Bounds on the magnetization curve of the mixed-spin (1/2, 1) Heisenberg antiferromagnet on a 3/8-depleted square lattice, J = (1, 1/4, 3/4)

Spins 1/2 (A and B sites) and 1 (C sites) sit on an infinite square lattice with 3/8 of its sites removed. Its 2D cell has five sites (A1, A2, B1, B2, C), and A2(1,0) is A2 shifted by (1,0) cells. Each cell's six bonds form three symmetry classes:
class 1, J₁ = 1: A1–A2, A1–A2(1,0) (making chains)
class 2, J₂ = 1/4: B1–C, B2–C(0,−1) (making three-site paths)
class 3, J₃ = 3/4: A1–B2, A2–B1 (making dimers)
H = Σ J Sᵢ·Sⱼ − h Σ Sᶻᵢ counts each bond once, with ħ = 1. Bound the ground-state energy per site e at every h ≥ 0, and the field h* at which all spins become polarized.

Decimal bounds and ranges are rounded outwards (lower ends down, upper ends up). Gaps come from the rounded bounds.

Let c₁, c₂, c₃ be the mean of ⟨S·S⟩ over each class, and m that of ⟨Sᶻ⟩, which by site letter is m = (2/5)m(A) + (2/5)m(B) + (1/5)m(C). Then e = (2/5)c₁ + (1/10)c₂ + (3/10)c₃ − hm. A piece with total spin T has Tᶻ ≤ T, so any rising line under its levels, plotted against T, is an operator inequality in Tᶻ. Averaged over the piece's symmetry copies, it holds for these means in any state. S₁, S₂, … are a piece's spins as listed, and a sum of spins shares its letter with its quantum number.

The bond A1–A2 has levels −3/4, 1/4 at T = 0, 1, so c₁ ≥ max[−3/4, 2m(A) − 3/4].
The bond B1–C has levels −1, 1/2 at T = 1/2, 3/2, so c₂ ≥ max[−1, (3/2)m(B) + (3/2)m(C) − 7/4].
The bond A1–B2 likewise gives c₃ ≥ max[−3/4, m(A) + m(B) − 3/4].
(a) On the three-arm star {A1, A2, B2, A2(1,0)}, K = S₂+S₃+S₄ and T = S₁+K give S₁·K = (1/2)T(T+1) − (1/2)K(K+1) − 3/8. Its lowest level for each T is −3/4, −5/4, 3/4 at T = 0, 1, 2, and Tᶻ averages to 3m(A) + m(B). So
  2c₁ + c₃ ≥ max[−5/4, 6m(A) + 2m(B) − 13/4].
(b) On the two-arm star {B1, A2, C}, K = S₂+S₃ and T = S₁+K give S₁·K = (1/2)T(T+1) − (1/2)K(K+1) − 3/8. Its lowest level for each T is −3/4, −5/4, 3/4 at T = 0, 1, 2, and Tᶻ averages to m(A) + m(B) + m(C). So
  c₂ + c₃ ≥ max[−5/4, 2m(A) + 2m(B) + 2m(C) − 13/4].
(c) On the two-arm star {A1, A2, A2(1,0)}, K = S₂+S₃ and T = S₁+K give S₁·K = (1/2)T(T+1) − (1/2)K(K+1) − 3/8. Its lowest level for each T is −1, 1/2 at T = 1/2, 3/2, and Tᶻ averages to 3m(A). So
  2c₁ ≥ max[−1, (9/2)m(A) − 7/4].

Minimizing e under these, with c₁ ≤ 1/4, c₂ ≤ 1/2, c₃ ≤ 1/4, |m(A)| ≤ 1/2, |m(B)| ≤ 1/2 and |m(C)| ≤ 1, gives a broken line:
h | optimal c₁, c₂, c₃ | optimal m(A), m(B), m(C) | e ≥
0 to 3/4 | −1/2, −1, −1/4 | 1/8, 3/8, 1/8 | −3/8 − (9/40)h
3/4 to 9/8 | −1/2, 5/16, −1/4 | 1/8, 3/8, 1 | −39/160 − (2/5)h
9/8 to 11/4 | −1/2, 1/2, −1/8 | 1/8, 1/2, 1 | −3/16 − (9/20)h
above 11/4 | 1/4, 1/2, 1/4 | 1/2, 1/2, 1 | 9/40 − (3/5)h
As e is concave in h, and its slope is at least −3/5, only the corners need proof, each by a positive combination of the inequalities:
  h = 0: e = (1/5)(2c₁ + c₃) + (1/10)(c₂ + c₃) ≥ −1/4 − 1/8 = −3/8
  h = 3/4: e = (3/40)(c₁ − 2m(A)) + (1/20)(2c₂ − 3m(B) − 3m(C)) + (3/20)(c₃ − m(A) − m(B)) + (3/20)(2c₁ + c₃) + (1/40)c₁ ≥ −9/160 − 7/40 − 9/80 − 3/16 − 1/80 = −87/160
  h = 9/8: e = (3/40)(−m(C)) + (3/40)(c₁ − 2m(A)) + (1/20)(2c₂ − 3m(B) − 3m(C)) + (3/10)(c₃ − m(A) − m(B)) + (13/40)c₁ ≥ −3/40 − 9/160 − 7/40 − 9/40 − 13/80 = −111/160
  h = 11/4: e = (13/20)(−m(B)) + (2/5)(−m(C)) + (2/5)(c₁ − 2m(A)) + (1/20)(2c₂ − 3m(B) − 3m(C)) + (3/10)(c₃ − m(A) − m(B)) ≥ −13/40 − 2/5 − 3/10 − 7/40 − 9/40 = −57/40

Trial states give upper bounds. In the cone state the spins have azimuth 0° at A1, 180° at A2, 0° at B1, 180° at B2, 180° at C, advancing by 0° and 180° per cell along the axes, and one polar angle θ. So e ≤ −(9/40) sin²θ + (9/40) cos²θ − (3/5)h cos θ, which is least at cos θ = (2/3)h, up to 1.
State 1 has each class-3 bond at its lowest level with T = Tᶻ = 0, and the other spins up: c₁ = 0, c₂ = 0, c₃ = −3/4 and m = 1/5, so e ≤ −9/40 − (1/5)h.
State 2 has A1 down and the rest up: c₁ = −1/4, c₂ = 1/2, c₃ = 0 and m = 2/5, so e ≤ −1/20 − (2/5)h.
State 3 has all spins up: c₁ = 1/4, c₂ = 1/2, c₃ = 1/4 and m = 3/5, so e ≤ 9/40 − (3/5)h.

The pieces are added one at a time below. Gaps are relative to 0.225, the size of the trial energy at h = 0. The last column is what the inequalities allow once e is at most the trial energy, before that is rounded.
h | e ≥ from bonds | with (a) | with (b) | with (c) | e ≤ | gap | m over its saturated value
0 | −0.625 | −0.425 | −0.375 | −0.375 | −0.225 (state 1) | 67% | ≤ 0.70
0.5 | −0.675 | −0.500 | −0.488 | −0.488 | −0.325 (state 1) | 72% | ≤ 0.82
1 | −0.750 | −0.655 | −0.655 | −0.644 | −0.450 (state 2) | 86% | 0.12 to 0.93
1.5 | −0.925 | −0.875 | −0.875 | −0.863 | −0.675 (state 3) | 84% | 0.33 to 1.00
2 | −1.125 | −1.095 | −1.095 | −1.088 | −0.975 (state 3) | 50% | 0.57 to 1.00
2.5 | −1.325 | −1.315 | −1.315 | −1.313 | −1.275 (state 3) | 17% | 0.70 to 1.00

Above h = 11/4 the lower bound equals the polarized state's energy, so h* ≤ 11/4. The cone is lower than that state up to h = 3/2. Small tilts εu, with u = −5, 5, −1, 1, 0 on A1, A2, B1, B2, C, do better. As Σ(uᵢ − uⱼ)² is 200, 2 and 72 by class, they change a cell's energy by ε²/2 times hΣSᵢuᵢ² − ΣJSᵢSⱼ(uᵢ − uⱼ)² = 26h − 255/4, which is negative for h < 255/104. So 2.451 ≤ h* ≤ 2.750.